Ground-state positivity for the transverse-field Ising model on a triangle with three tails

Each site has a spin ½ with Pauli matrices X, Y, Z, and a string is a product of these. Without a trial state, bound ⟨O⟩ from below in every ground state, for
  (a) H = Z₁Z₂ + Z₁Z₃ + Z₁Z₄ + Z₂Z₃ + Z₂Z₅ + Z₃Z₆ − 2X₁ − 2X₂ − 2X₃ − 2X₄ − 2X₅ − 2X₆
    O = X₅
  (b) H = −2Z₁Z₂ − 3Z₁Z₃ − 2Z₁Z₄ − 2Z₂Z₃ − Z₂Z₅ − 2Z₃Z₆ − 2X₁ − X₂ − 2X₃ − 3X₄ − 2X₅ − 3X₆
    O = X₅
  (c) H = −4Z₁Z₂ − 4Z₁Z₃ − Z₁Z₄ − 4Z₂Z₃ − Z₂Z₅ − Z₃Z₆ − 2X₁ − 2X₂ − 2X₃ − 2X₄ − 2X₅ − 2X₆
    O = Z₃Z₆
  (d) H = Z₁Z₂ + Z₁Z₃ − 3Z₁Z₄ + Z₂Z₃ − 3Z₂Z₅ − 3Z₃Z₆ − X₁ − X₂ − X₃ − X₄ − X₅ − X₆
    O = X₅

Lower bounds are rounded down. Percentages come from the rounded numbers as printed.

(a) No operator A can lower a ground state's energy E₀, so ⟨A†[H, A]⟩ = ⟨A†(H − E₀)A⟩ ≥ 0. Write Re for the Hermitian part. Squares have nonnegative means in any state. Take
  A₁ = 7Z₅ − 6iY₅
    [H, A₁] = −12Z₂X₅ + 28iY₅ − 24Z₅
    Re(A₁†[H, A₁]) = −336 − 72Z₂Z₅ + 340X₅
  A₂ = 4 + 9Z₂Z₅ − 8iZ₂Y₅
    A₂†A₂ = 161 + 72Z₂Z₅ − 144X₅
Let W = Re(A₁†[H, A₁]) + A₂†A₂, and compare it with O term by term:
operator | coefficient in W | in 196·O
X₅ | 340 − 144 = 196 | 196
Z₂Z₅ | −72 + 72 = 0 | 0
1 | −336 + 161 = −175 | 0
So 196·O = W + 175. As ⟨W⟩ ≥ 0, ⟨O⟩ ≥ 25/28 ≥ 0.8928.

Numerically (uncertified) the mean is 0.968, of which the bound proves 92%.

(b) A commutator with H has mean 0 in any eigenstate. Take
  A₁ = 5Z₅ − 4iY₅ + Z₂
    [H, A₁] = 8Z₂X₅ − 16Z₅ + 2iY₂ + 20iY₅
    Re(A₁†[H, A₁]) = −160 + 16Z₂Z₅ + 2X₂ + 172X₅ − 8Y₂Y₅
  i[H, Z₂Y₅]/2 = −X₅ − Y₂Y₅ + 2Z₂Z₅, whose mean is 0
Let W = Re(A₁†[H, A₁]) − 8(i[H, Z₂Y₅]/2):
operator | in W | in 180·O
X₅ | 172 − 8·(−1) = 180 | 180
Z₂Z₅ | 16 − 8·2 = 0 | 0
X₂ | 2 | 0
Y₂Y₅ | −8 − 8·(−1) = 0 | 0
1 | −160 | 0
So 180·O = W + 160 − 2X₂. As ⟨W⟩ ≥ 0 and no string's mean exceeds 1 in size, ⟨O⟩ ≥ (160 − 2)/180 = 79/90 ≥ 0.8777.

Numerically the mean is 0.913, of which the bound proves 96%.

(c) Take
  A₁ = 4X₆ + iZ₃Y₆
    [H, A₁] = −8iZ₃Y₆ − 2X₆ − 4Y₃Y₆ + 4Z₃Z₆
    Re(A₁†[H, A₁]) = −16 + 34Z₃Z₆ + 4X₃ + 4X₆
  A₂ = 7Z₃Z₆ − 2X₆ − 4iY₃Z₆ − 3iZ₃Y₆
    A₂†A₂ = 78 − 56X₃ − 42X₆ + 16Y₃Y₆ − 12Z₃Z₆ + 24X₃X₆
  i[H, Z₃Y₆]/2 = −X₆ − 2Y₃Y₆ + 2Z₃Z₆, whose mean is 0
Let W = 14Re(A₁†[H, A₁]) + A₂†A₂ + 8(i[H, Z₃Y₆]/2):
operator | in W | in 480·O
Z₃Z₆ | 14·34 − 12 + 8·2 = 480 | 480
X₃ | 14·4 − 56 = 0 | 0
X₆ | 14·4 − 42 + 8·(−1) = 6 | 0
Y₃Y₆ | 16 + 8·(−2) = 0 | 0
X₃X₆ | 24 | 0
1 | 14·(−16) + 78 = −146 | 0
So 480·O = W + 146 − 6X₆ − 24X₃X₆. Thus ⟨O⟩ ≥ (146 − 6 − 24)/480 = 29/120 ≥ 0.2416.

Numerically the mean is 0.404, of which the bound proves 60%.

(d) Take
  A₁ = Y₅ + 3iZ₅
    [H, A₁] = 6iZ₂X₅ − 2iZ₅ − 6Y₅
    Re(A₁†[H, A₁]) = −12 + 6Z₂Z₅ + 20X₅
Let W = Re(A₁†[H, A₁]):
operator | in W | in 20·O
X₅ | 20 | 20
Z₂Z₅ | 6 | 0
1 | −12 | 0
So 20·O = W + 12 − 6Z₂Z₅. Thus ⟨O⟩ ≥ (12 − 6)/20 = 3/10 = 0.3.

Numerically the mean is 0.503, of which the bound proves 60%.